Certified bond orders and spin densities of the cation of cyclopentadienone in the Hubbard model

The neutral parent is C₅H₄O, with the SMILES O=C1C=CC=C1. Its six heavy atoms, numbered in that order, have one π orbital each, and the six bonds are 1–2–3–4–5–6 and 2–6. The Hamiltonian is H = −t Σ hᵢⱼ + Σ εᵢnᵢ + U Σ nᵢ↑nᵢ↓, where hᵢⱼ = Σσ (c†ᵢσ cⱼσ + h.c.) hops along a bond. Here t = 1 and U = 6, so energies are in units of t. The site energy εᵢ is −1 on oxygen 1, and 0 elsewhere.

Consider the lowest state of this finite lattice model with five π electrons and total spin S = Sᶻ = 1/2, or the equal mixture if there are several. We bound its expectation values of 12 local operators X, such as h₁₂, Sᶻ₃, n₃↑n₃↓ and S₁·S₂. A bond's order is ⟨hᵢⱼ⟩/2.

Bounds are rounded outwards (lower ones down, upper ones up, after a tiny safety margin that can shift even round values). Ratios and percentages come from the printed numbers.

The Hückel levels are −2.228, −1.360, −0.618, −0.186, 1.618 and 1.775, so five free electrons leave an open shell, with one in the orbital at −0.618. Atom by atom, the frontier orbital is (0, 0, 0.60, 0.37, −0.37, −0.60) at −0.618. A Lanczos vector of spin 1/2 over 300 determinants shows that the lowest doublet has ⟨H⟩ ≤ −4.6490, against −3.7503 for the best determinant found, a correlation energy of 0.8987. So that doublet's ⟨X⟩ lies between the least and greatest values over all moments that obey its ceiling on ⟨H⟩, make ⟨A†B⟩ a positive semidefinite matrix, and have ⟨A†Z⟩ = 0 for Z = Σnᵢ − 5 and the total Sᶻ − 1/2 and S⁺. They are also invariant under the symmetry (3↔6, 4↔5). A and B run over 1, cᵢσ, nᵢ, nᵢ↑nᵢ↓, cᵢ↑cᵢ↓ and the spins Sᵢ and the families below, together with adjoints, spin-rotated images and i ↔ j.

level | added | moments | ⟨H⟩ ≥ | room under the ceiling | room/correlation energy | seconds for all X
1 | nᵢ↓cᵢ↑ on the 6 atoms | 173 | −5.6039 | 0.9549 | 106% | 1.3
2 | Sᶻᵢcⱼ↑ + S⁻ᵢcⱼ↓ on the 6 bonds; Sᶻᵢcₖ↑ + S⁻ᵢcₖ↓ on the 7 pairs i, k two bonds apart | 649 | −4.9049 | 0.2559 | 28% | 15
3 | nᵢcⱼ↑ on the 6 bonds; Sᵢ×Sⱼ on the 6 bonds; Sᶻᵢ(nⱼ↓ − ½)cⱼ↑ + S⁻ᵢ(nⱼ↑ − ½)cⱼ↓ on the 6 bonds; c†ᵢσ cⱼσ′ and cᵢσ cⱼσ′ on the 6 bonds | 1502 | −4.7494 | 0.1004 | 11% | 87
4 | stationarity conditions, ⟨[H, A†B]⟩ = 0, true of any eigenstate, for A and B of the form cᵢ↑ or nᵢ↓cᵢ↑ | 1532 | −4.7475 | 0.0985 | 11% | 99

Each end of each interval on ⟨X⟩ has its own verified certificate.

X | free electrons | level 1 | level 2 | level 3 | level 4 | symmetry-averaged trial state
h₁₂ | 1.617 | [−0.42, 1.78] | [0.23, 1.46] | [0.498, 1.282] | [0.597, 1.076] | 0.953
h₂₃ | 0.688 | [0.04, 1.32] | [0.36, 1.06] | [0.478, 0.948] | [0.524, 0.897] | 0.665
h₃₄ | 1.256 | [0.09, 1.56] | [0.52, 1.20] | [0.659, 1.072] | [0.701, 0.998] | 0.871
h₄₅ | 1.007 | [−0.37, 1.71] | [0.28, 1.36] | [0.561, 1.227] | [0.612, 1.108] | 0.949
h₁₂ − h₂₃ | 0.929 | [−1.44, 1.50] | [−0.67, 0.94] | [−0.353, 0.706] | [−0.251, 0.540] | 0.288
Sᶻ₁ | 0.000 | [−0.26, 0.51] | [−0.25, 0.49] | [−0.203, 0.312] | [−0.200, 0.304] | −0.075
Sᶻ₂ | 0.000 | [−0.25, 0.48] | [−0.15, 0.32] | [−0.117, 0.198] | [−0.112, 0.187] | 0.026
Sᶻ₃ | 0.181 | [−0.24, 0.35] | [−0.11, 0.33] | [0.024, 0.290] | [0.030, 0.281] | 0.232
n₂↑n₂↓ | 0.128 | [−0.01, 0.28] | [0.000, 0.141] | [0.010, 0.105] | [0.028, 0.069] | 0.046
n₃↑n₃↓ | 0.097 | [−0.001, 0.148] | [0.000, 0.082] | [0.0072, 0.0606] | [0.0161, 0.0437] | 0.0271
S₁·S₂ | −0.245 | [−0.75, 0.75] | [−0.64, 0.07] | [−0.578, −0.137] | [−0.554, −0.153] | −0.441
S₂·S₃ | −0.044 | [−0.70, 0.57] | [−0.36, 0.09] | [−0.260, 0.028] | [−0.255, 0.021] | −0.086

Level 2 proves that the interaction lowers ⟨n₃↑n₃↓⟩. No level proves that bond 1–2 has a higher order than 2–3, that the interaction lowers ⟨S₁·S₂⟩ or that the spin density on atom 1 is negative, as in the trial state. Subtracting level 4's intervals of h₁₂ and h₂₃ would give [−0.300, 0.552], 1.08 times as wide as bounding the difference itself. Stationarity narrows the intervals by 2% for Sᶻ₁ up to 57% for n₂↑n₂↓.

A worse trial state raises the ceiling. At level 3 the interval for h₂₃ then grows like this:

ceiling raised by | room | interval | width/√room
0 | 0.1004 | [0.478, 0.948] | 1.5
0.1 | 0.2004 | [0.369, 1.032] | 1.5
0.3 | 0.4004 | [0.209, 1.143] | 1.5
2 | 2.1004 | [−0.505, 1.412] | 1.3

From the first row to the third, the width goes as the room to the power 0.50, near the ½ expected if the least energy at fixed ⟨X⟩ is quadratic in ⟨X⟩.